Weighted cluster bounds for the extended Hubbard model on a chain with 8-rings and four sites per cell at n = 1

Spin-½ electrons move on an infinite one-dimensional lattice with sites A, B, C and D in each cell. Each cell's bonds, with the far end's cell offset in brackets, are of three types:
  α: A–D, B–C
  β: B–D
  γ: A–A(1), C–C(1)
Coordination numbers are 3 for A and C, and 2 for B and D.

  H = Σ_bonds [−t T_ij + V q_i q_j] + Σ_sites (U/2) q_i²,

with T_ij = Σ_σ (c†_iσ c_jσ + h.c.) and q_i = n_i − 1. Here t = 1, V = 1.5 and U = 4. There is n = 1 electron per site, and e is the ground-state energy per site. How well do clusters of 2 to 8 sites bound e from below?

Bounds are rounded outwards (lower ones down, upper ones up), and levels are rounded down unless marked “about”. Unless stated otherwise, gaps and percentages come from the printed numbers.

Single bonds. Sharing each site's terms equally among its bonds writes H as a sum of two-site operators h.
  α, 2 per cell (1 = A, 2 = D): h = −T_12 + 1.5 q_1 q_2 + (2/3) q_1² + q_2². With N = 0 to 4 electrons the lowest levels are 19/6, 5/6 − (1/6)√37 ≥ −0.1805, 1/12 − (1/12)√577 ≥ −1.9185, 5/6 − (1/6)√37 ≥ −0.1805 and 19/6.
  β, 1 per cell (1 = B, 2 = D): h = −T_12 + 1.5 q_1 q_2 + (q_1² + q_2²). The levels are 3.5, 0, 0.25 − 0.25√65 ≥ −1.7656, 0 and 3.5.
  γ, 2 per cell (1 = A, 2 = A): h = −T_12 + 1.5 q_1 q_2 + (2/3)(q_1² + q_2²). The levels are 17/6, −1/3, −1/12 − (1/12)√577 ≥ −2.0851, −1/3 and 17/6.
The minima add, so e ≥ [2 × (−1.9185) − 1.7656 + 2 × (−2.0851)]/4 = −2.4432.

Upper bounds come from trial states. Uncorrelated sites, filled at random so as to minimize just the on-site terms, have energy 0. A Hartree–Fock state in a doubled cell (local spins up to 0.31, hardly any net spin) gives e ≤ −0.7570. Matrix-product states of bond dimension 16, 40 and 100 give e ≤ −0.7488, −0.8069 and −0.8277. A gap is the distance from a lower bound to −0.8277, relative to the energy 0.8277 gained over the uncorrelated sites.

Anderson's clusters. Averaging a ground state over the lattice's symmetries keeps its energy and gives equivalent terms equal means. The equivalent sites are A ~ C and B ~ D. So if a cluster operator h has the same total coefficient, for each type of term, as one cell of H, then 4e = ⟨h⟩, which is at least the lowest level λ of h over all sectors of particle number and Sᶻ. Particle–hole symmetry makes a chemical potential unnecessary. A cluster's means refer to the lowest state of h, or to a mixture if there are several. Several clusters (I, II, …) may share h, and then their λ add. In equal sharing, each of them counts once for every symmetric copy that it has per cell. The table gives the lower bound on e when each total is shared equally, and when the shares are optimized. Sites are named by position, so B1 is site B of cell 1.
row | sites | shape | bonds | largest sector | equal weights | optimized | gap | seconds
(a) | A0 B0 D0; A0 D0 A1 | path; path | 1α 1β; 1α 1γ | 9 | −1.5909 | −1.4235 | 72% | 0.1
(b) | A0 B0 D0 A1 | path | 1α 1β 1γ | 36 | −1.4441 | −1.4149 | 71% | <0.1
(c) | A0 B0 C0 D0 A1 | path | 2α 1β 1γ | 100 | −1.5369 | −1.3527 | 63% | 0.2
(d) | A0 A1 B1 D1 A2 | tree | 1α 1β 2γ | 100 | −1.2280 | −1.0667 | 29% | 0.1
(e) | A0 B0 C0 D0 A1 C1 | path | 2α 1β 2γ | 400 | −1.3553 | −1.3511 | 63% | 0.2
(f) | A0 A1 B1 C1 D1 A2 | tree | 2α 1β 2γ | 400 | −1.1615 | −0.9940 | 20% | 0.4
(g) | A0 B0 C0 D0 A1 B1 C1 | path | 3α 1β 2γ | 1225 | −1.4011 | −1.2933 | 56% | 2
(h) | A0 A1 B1 D1 A2 D2 A3 | tree | 2α 1β 3γ | 1225 | −1.2482 | −1.0312 | 25% | 2
(i) | A0 B0 C0 D0 A1 B1 C1 D1 | 8-ring | 4α 2β 2γ | 4900 | −1.2772 | −1.2772 | 54% | 2
(j) | A0 A1 B1 D1 A2 B2 D2 A3 | tree | 2α 2β 3γ | 4900 | −1.1841 | −1.0183 | 23% | 9
With equal weights (c), (e), (g), (h), (i) and (j) each lose to some smaller cluster. Optimized, (d) with 5 sites beats every equal-weight row. At equal size, optimized (j) beats (i) despite having fewer bonds.

Number the sites as listed, from 1. Row (a) has bonds α 13, β 23 in I and α 12, γ 13 in II. Its optimized weights round to
  h on I = −0.67 T_13 − T_23 + 0.07 q_1² + 0.86 q_2² + 2.74 q_3² + 1.2 q_1 q_3 + 1.5 q_2 q_3.
  h on II = −1.33 T_12 − 2 T_13 + 3.09 q_1² + 0.84 q_3² + 0.4 q_2² + 1.8 q_1 q_2 + 3 q_1 q_3.
With 0, 1, 2, … electrons the lowest levels are about 6.37, 0.54, −1.534, −1.532, −1.534, 0.54, 6.37 on I; 9.13, 0.19, −4.159, −4.162, −4.159, 0.19, 9.13 on II. The proved minima give e ≥ [−1.5339 − 4.1616]/4 ≥ −1.4239. A separate certificate, not shown, has less rounded coefficients, and its own minima over all particle numbers give −1.4235.

Row (c) has bonds α 14 23, β 24, γ 15. Its optimized weights round to
  h = −1.56 T_14 − 0.44 T_23 − T_24 − 2 T_15 + 2.95 q_1² + 0.02 q_3² + 1.03 q_5² + 1.7 q_2² + 2.3 q_4² + 2.23 q_1 q_4 + 0.77 q_2 q_3 + 1.5 q_2 q_4 + 3 q_1 q_5.
The levels are about 15.50, 5.89, −0.18, −3.60, −5.412, −5.410, −5.412, −3.60, −0.18, 5.89, 15.50. The proved minimum gives e ≥ −5.4117/4 ≥ −1.3530. A separate certificate with less rounded coefficients gives −1.3527.

Row (d) has bonds α 24, β 34, γ 12 25. Its optimized weights round to
  h = −2 T_24 − T_34 − 2(T_12 + T_25)/2 + 0.61(q_1² + q_5²)/2 + 3.39 q_2² + 0.76 q_3² + 3.24 q_4² + 3 q_2 q_4 + 1.5 q_3 q_4 + 3(q_1 q_2 + q_2 q_5)/2.
The levels are about 15.50, 4.58, −1.91, −3.46, −4.267, −4.266, −4.267, −3.46, −1.91, 4.58, 15.50. The proved minimum gives e ≥ −4.2675/4 ≥ −1.0669. A separate certificate with less rounded coefficients gives −1.0667.

Row (f) has bonds α 25 34, β 35, γ 12 26. In its certificate, h is the sum over rows of the coefficient times the average of the operators.
operators | equal share | mean at equal shares (uncertified) | optimized coefficient, rounded
T_ij on α bonds, total −2:
  T_25 | 1/2 | 0.79 | −1.53
  T_34 | 1/2 | 1.57 | −0.47
q_i² on A and C, total 4:
  q_1², q_6² | 1/2 | 0.25 | 0.72
  q_2² | 1/4 | 0.48 | 3.24
  q_4² | 1/4 | 0.29 | 0.04
q_i² on B and D, total 4:
  q_3² | 1/2 | 0.36 | 1.55
  q_5² | 1/2 | 0.23 | 2.45
q_i q_j on α bonds, total 3:
  q_2 q_5 | 1/2 | −0.11 | 2.4
  q_3 q_4 | 1/2 | −0.25 | 0.6
The terms that leave no choice add −T_35 − 2(T_12 + T_26)/2 + 1.5 q_3 q_5 + 3(q_1 q_2 + q_2 q_6)/2.
The levels are about 15.50, 5.85, 0.12, −2.70, −3.976, −3.93, −3.976, −3.93, −3.976, −2.70, 0.12, 5.85, 15.50. The proved minimum gives e ≥ −3.9762/4 ≥ −0.9941. A separate certificate with less rounded coefficients gives −0.9940. Equal weights let ⟨T_34⟩ exceed ⟨T_25⟩ by 0.78, and the optimum brings both to about 1.02.

Reweighting (f) gains 0.1675, or 50% of its gap at equal weights. By the unrounded bounds of separate runs, reweighting only q_i² gives 62% of that gain, only T_ij gives 29% and only q_i q_j gives 10%. Reweighting all but q_i² gives 32%, all but T_ij gives 79% and all but q_i q_j gives 96%.

The gap 0.1663 of (f) splits among the terms of H by the difference of their uncertified means:
term | coefficient per site | mean in the bound | in the best trial state | part of the gap
T_ij on α bonds | −0.5 | 1.0198 | 0.9126 | 0.0536
T_ij on β bonds | −0.25 | 1.3435 | 1.2515 | 0.0230
T_ij on γ bonds | −0.5 | 1.0916 | 0.8846 | 0.1035
q_i² on A and C | 1 | 0.4178 | 0.3295 | −0.0883
q_i² on B and D | 1 | 0.3653 | 0.2874 | −0.0779
q_i q_j on α bonds | 0.75 | −0.1867 | −0.1160 | 0.0530
q_i q_j on β bonds | 0.375 | −0.2198 | −0.1643 | 0.0208
q_i q_j on γ bonds | 0.75 | −0.2174 | −0.1128 | 0.0785
These approximate parts add up to 0.1662.

Result: −0.9940 ≤ e ≤ −0.8277, a gap of 20%. The lower bound comes from the separate certificate for row (f). The best mean-field energy found, −0.7570, is too high by 0.0707 to 0.2370.